Local-energy lower bounds in the singlet M = 0⁺ sector of charges −1, −1, +5/4 with masses 1, 1, 0.5 in a plane

Particles 1, 2 and 3 have charges −1, −1, +5/4 and masses 1, 1, 0.5, and move in a continuous plane, with 1/r potentials. The first two are identical, with spin ½. With ħ = 1,
H = p₁²/2 + p₂²/2 + p₃² − 1.25/r₁ − 1.25/r₂ + 1/r₁₂,
where r₁ and r₂ are measured from particle 3 and p₃ = −p₁ − p₂.
The singlet M = 0⁺ sector has angular momentum 0, even parity under reflection and symmetry in the positions of 1 and 2. Its continuum starts at E∞ = −1.04166666…, the 1s energy of the pair (1, 3), whose reduced mass is 1/3. Bound the bottom E₁ of its spectrum from below without knowing any higher level, with gaps relative to the binding energy B = E∞ − E₁.

Bounds and the final range are rounded outwards (lower ends down, upper ends up). Gaps come from the printed numbers.

Barta's inequality. Take φ = exp(−S), which needn't be normalizable. Writing ψ = φf gives ⟨H⟩ = ∫ |φ|² Σᵢ|∇ᵢf|²/(2mᵢ) + ⟨Hφ/φ⟩, so E₁ is at least the infimum of the local energy Hφ/φ = V + Σᵢ(ΔᵢS − |∇ᵢS|²)/(2mᵢ). The poles of the potential V cancel if S's slope in each distance is exactly that pair's reduced mass times its attraction, divided by ½ (in a plane), here (1/3) × 1.25/0.5 and −0.5 × 1/0.5. That gives S₀ = (5/6)r₁ + (5/6)r₂ − r₁₂ and, with θᵢ the angle at particle i,
Hφ/φ = −37/12 + (5/6) cos θ₁ + (5/6) cos θ₂ − (25/18) cos θ₃.
This is least on a straight line, since a stationary triangle would need all three cosines' coefficients to share a strict sign. With particle 1, 2 or 3 in the middle it is −161/36, −161/36 or −1/36, so E₁ ≥ −161/36. Dropping the repulsion and p₃² gives −6.25, which is worse. From above, 154 Hylleraas terms give E₁ ≤ −1.3303, which sets the scale B ≈ 0.2886.

Cubic corrections. Take S = S₀ + P/(ℓ² + r₁² + r₂²) with ℓ = 2, where the cubic P leaves those slopes unchanged wherever two particles meet. Hφ/φ is concave in P, so the best P solves a convex problem. Its terms were dropped one at a time, always the one least missed on a sample of triangles. The table admits them in the reverse order, and gives the best bound so far:
term added | E₁ ≥ | gap/B
r₁₂² | −161/36 | 11
(r₁ + r₂)(r₁r₂ − r₁₂²) | −3.39 | 7.1
(r₁³ + r₂³) | −3.17 | 6.4
r₁₂³ | −3.13 | 6.2
[r₁r₂(r₁ + r₂ − r₁₂) + r₁₂(r₁² + r₂²)/2] | −2.74 | 4.9
(r₁² + r₂²) | −2.66 | 4.6
With all the terms, ℓ = 0.4 gives −3.54, ℓ = 0.9 gives −3.07 and ℓ = 5 gives −3.11.

Certificates. Clearing denominators turns Hφ/φ − E into a polynomial of degree 11, and its Bernstein coefficients are checked to be nonnegative on boxes of size and shape that cover all triangles, however large. With P's coefficients rounded, which can cost a little,
P = 1.9r₁₂² − 0.29(r₁ + r₂)(r₁r₂ − r₁₂²) proves E₁ ≥ −3.45;
P = 1.7r₁₂² − 0.14(r₁³ + r₂³) − 0.21(r₁ + r₂)(r₁r₂ − r₁₂²) proves E₁ ≥ −3.19;
P = 0.33(r₁² + r₂²) + 1.9r₁₂² − 0.76(r₁³ + r₂³) − 0.64r₁₂³ − 0.89(r₁ + r₂)(r₁r₂ − r₁₂²) + 1.1[r₁r₂(r₁ + r₂ − r₁₂) + r₁₂(r₁² + r₂²)/2] proves E₁ ≥ −2.73. On a few triangles, the local energy of S₀ compares as follows with that for the last P, whose three parts use the unrounded slopes:
r₁, r₂, r₁₂ | Hφ/φ for S₀ | S's three slopes | V | terms linear in S | quadratic term | Hφ/φ
0.7, 1.4, 0.7 | −4.5 | 0.820, 0.467, −0.286 | −1.250 | 1.916 | −2.282 | −1.616
0.7, 3.5, 2.8 | −4.5 | 0.832, −0.0908, 0.244 | −1.8 | 1.7 | −0.7 | −0.8
1.4, 2.1, 2.8 | −1.4 | 0.614, 0.210, 0.283 | −1.1 | −0.4 | −0.8 | −2.3
1.4, 7, 7 | −2.3 | 0.918, −0.0666, −0.00961 | −0.9 | 0.8 | −1.3 | −1.4
2.1, 2.8, 3.5 | −1.9 | 0.477, 0.117, 0.266 | −0.8 | −0.4 | −0.5 | −1.7
2.8, 3.5, 0.7 | −4.5 | 0.693, 0.363, −0.592 | 0.63 | 0.02 | −1.97 | −1.32

What holds the cubic bound down at ℓ = 2. The dual optimum (uncertified) is a distribution over the triangles where Hφ/φ is least, here with r₁ ≤ r₂. Each row merges nearby triangles and shows the heaviest:
weight | r₁, r₂, r₁₂
34% | 1.44, 1.44, 2.53
26% | 0.592, 0.592, ≈ 0 (flat)
20% | infinitely large, as 1.00 : 1.00 : ≈ 0 (flat)
14% | ≈ 0, 1.23, 1.23 (flat)
6% | infinitely large, as ≈ 0 : 1.00 : 1.00 (flat)
< 1% | all others

Higher degrees. Take S = S₀ + P/(ℓ² + r₁² + r₂²)ⁿ, with P of degree 2n + 1 and ℓ from a coarse scan:
n | coefficients | ℓ | E₁ ≥ | gap/B | seconds
1 | 6 | 2 | −2.66 | 4.6 | 0.5
2 | 23 | 2 | −1.594 | 0.91 | 3
3 | 55 | 2 | −1.3855 | 0.19 | 9
4 | 106 | 1 | −1.3496 | 0.067 | 50
So −1.3496 ≤ E₁ ≤ −1.3303. The binding energy lies between 0.2886 and 0.3080.